A donor in an oblate valley and a magnetic field

The masses along x, y and z are 1, 1 and 0.5. In effective atomic units H = ½(p_x + A_x)² + ½(p_y + A_y)² + p_z² − 1/r, with A = 0.1(−y, x, 0) for a field B = 0.2. Enclose E, the second level with L_z = m = −2 and odd parity under z → −z, in the 3D continuum.

Bounds are rounded outwards (lower ones down, upper ones up). Gaps and percentages come from the printed numbers.

Without the attraction the spectrum starts at E₀ = 0.1, the lowest Landau level.

Lowering every inverse mass to 1 and dropping the harmonic term leaves a Coulomb level with n = 5, so E ≥ −1/(2·1·5²) − 0.2 ≥ −0.22000.

To prove E ≥ ε, show that H − ε has at most one negative eigenvalue. For a share t of the kinetic energy, write H − ε = [t(p² + λ²)/2 − 1/r] + W. The bracket is diagonal in the Sturmians, which are Coulomb functions with the common exponent λ and ⟨1/r⟩ = 1. Its entries are tλn − 1, with n = radial nodes + ℓ + 1, so only the first few are negative. W is a sum of squares ‖Xψ‖². Projecting each Xψ on a few Sturmians can only lower it, and leaves a finite matrix (Bazley–Fox).

Take t = 1, λ = 0.13 and ε = −0.20846, so that W = 0.005(x² + y²) + 0.5p_z² + 0.00001. Drop the last term, which is positive. Let c₁ to c₈ be ψ's coefficients on (nℓ) = 4f, 5f, 6f, 6h, 7f, 7h, 8f, 8h. The bracket is nonnegative on all others, and on these it gives
  −0.48c₁² − 0.35c₂² − 0.22c₃² − 0.22c₄² − 0.09c₅² − 0.09c₆² + 0.04c₇² + 0.04c₈².
Projected on n ≤ 6, the term in x² + y² adds
  136.5(c₁ − (3√2/4)c₂ + (1/2)c₃ − (√5/5)c₄ − (√30/60)c₅ + (√15/30)c₆)²
  + 187.8(c₂ − √2 c₃ + (4√10/55)c₄ + (√15/5)c₅ − (√30/11)c₆ − 0.1557c₇ + 0.1693c₈)²
  + 97.54(c₃ − 1.351c₅ + (2√330/75)c₇)²
  + 111.7(c₄ − (41√3/90)c₆ + (√78/45)c₈)²
  + 30.04(c₅ − (2√11/11)c₇)²
  + 76.92(c₆ − (√26/13)c₈)².
The term in p_z² adds
  0.08577(c₁ + 0.3201c₂ − (12/127)c₃ − (42√5/127)c₄ − (√30/127)c₅ − (7√15/127)c₆)²
  + 0.08829(c₂ + (11√2/69)c₃ + 0.01833c₄ − (4√15/115)c₅ − 0.6668c₆)²
  + 0.05181(c₃ + (2√5/55)c₄ + (√30/10)c₅ + (4√15/55)c₆)²
  + 0.03545(c₄ + (√3/6)c₆)²
  + 0.03250(c₅)²
  + 0.03250(c₆)².
The sum has the diagonal 136, 341, 507, 149, 322, 195, 38.4, 21.6. Eliminating c₈ down to c₁ gives the pivots 21.6, 37.3, 9.44, 30.7, 2.94, 16.5, 8.44, 2.33. With no negative pivots, E ≥ −0.20846.

Now every square is projected on n ≤ N + 1 and ℓ ≤ max ℓ + 1. The upper bound is Rayleigh–Ritz's on n ≤ N, with its own λ, and both are checked in interval arithmetic.
N | max ℓ | functions | λ | t | lower | upper | gap/binding | seconds, given λ
5 | 4 | 2 | 0.8 | 0.16 | 0.000 | 0.35 | 9.9 | 0.03
6 | 5 | 4 | 0.75 | 0.15 | 0.012 | 0.26 | 7.0 | 0.03
8 | 7 | 9 | 0.75 | 0.12 | 0.030 | 0.162 | 3.7 | 0.03
10 | 9 | 16 | 0.75 | 0.101 | 0.041 | 0.123 | 2.3 | 0.04
13 | 12 | 30 | 0.75 | 0.084 | 0.051 | 0.100 | 1.4 | 0.03
17 | 16 | 56 | 0.75 | 0.067 | 0.0610 | 0.079 | 0.51 | 0.04
23 | 20 | 108 | 0.75 | 0.063 | 0.0633 | 0.0706 | 0.21 | 0.04
31 | 24 | 198 | 1 | 0.044 | 0.06409 | 0.0672 | 0.088 | 0.08
43 | 30 | 378 | 1.2 | 0.034 | 0.06442 | 0.06524 | 0.023 | 0.2
58 | 38 | 684 | 1.5 | 0.024 | 0.06450 | 0.06464 | 0.0040 | 0.7
The binding energy obeys 0.03536 ≤ E₀ − E ≤ 0.03550, and relative gaps use its lower end. The earlier lower bounds fall short of the best upper one by 805% (heaviest mass) and 772% (the worked projection).

At N = 31 and ε = 0.06409, W = 0.478|p_x − ip_y − 0.1i(x − iy)|² + 0.00022(x² + y²) + 0.978p_z² + 0.00071. Without the term in |p_x − ip_y − 0.1i(x − iy)|², the bound is 0.016; without x² + y², the bound is 0.0576; without p_z², the bound is −0.06.

Keeping only the lowest angular momenta, at N = 31 and the same λ, with t searched afresh:
max ℓ | its weight in ψ at N = 58 (uncertified) | lower | upper
3 | 0.1127 | −0.005 | 0.28
5 | 0.0788 | 0.019 | 0.20
7 | 0.1481 | 0.032 | 0.150
9 | 0.1773 | 0.042 | 0.118
11 | 0.1580 | 0.049 | 0.098

The best Ritz function's moments (uncertified) are ⟨1/r⟩ ≈ 0.0597, ⟨x² + y²⟩ ≈ 29.4, ⟨z²⟩ ≈ 459, ⟨p_x² + p_y²⟩ ≈ 0.307 and ⟨p_z²⟩ ≈ 0.0238.

Other levels, bounded the same way:
sector | level | lower | upper | level − E ≥ | ≤
m = 0, even in z | 1 | −0.378193 | −0.378181 | −0.442833 | −0.442681
m = 0, odd in z | 1 | −0.027138 | −0.027137 | −0.091778 | −0.091637
m = −1, even in z | 1 | −0.124247 | −0.124239 | −0.188887 | −0.188739
m = −2, odd in z | 1 | 0.014872 | 0.014873 | −0.049768 | −0.049627

Varying B:
B | E₀ | binding at least | at most
0.06 | 0.03 | 0.028513 | 0.028519
0.14 | 0.07 | 0.03314 | 0.03339
0.2 | 0.1 | 0.03536 | 0.03550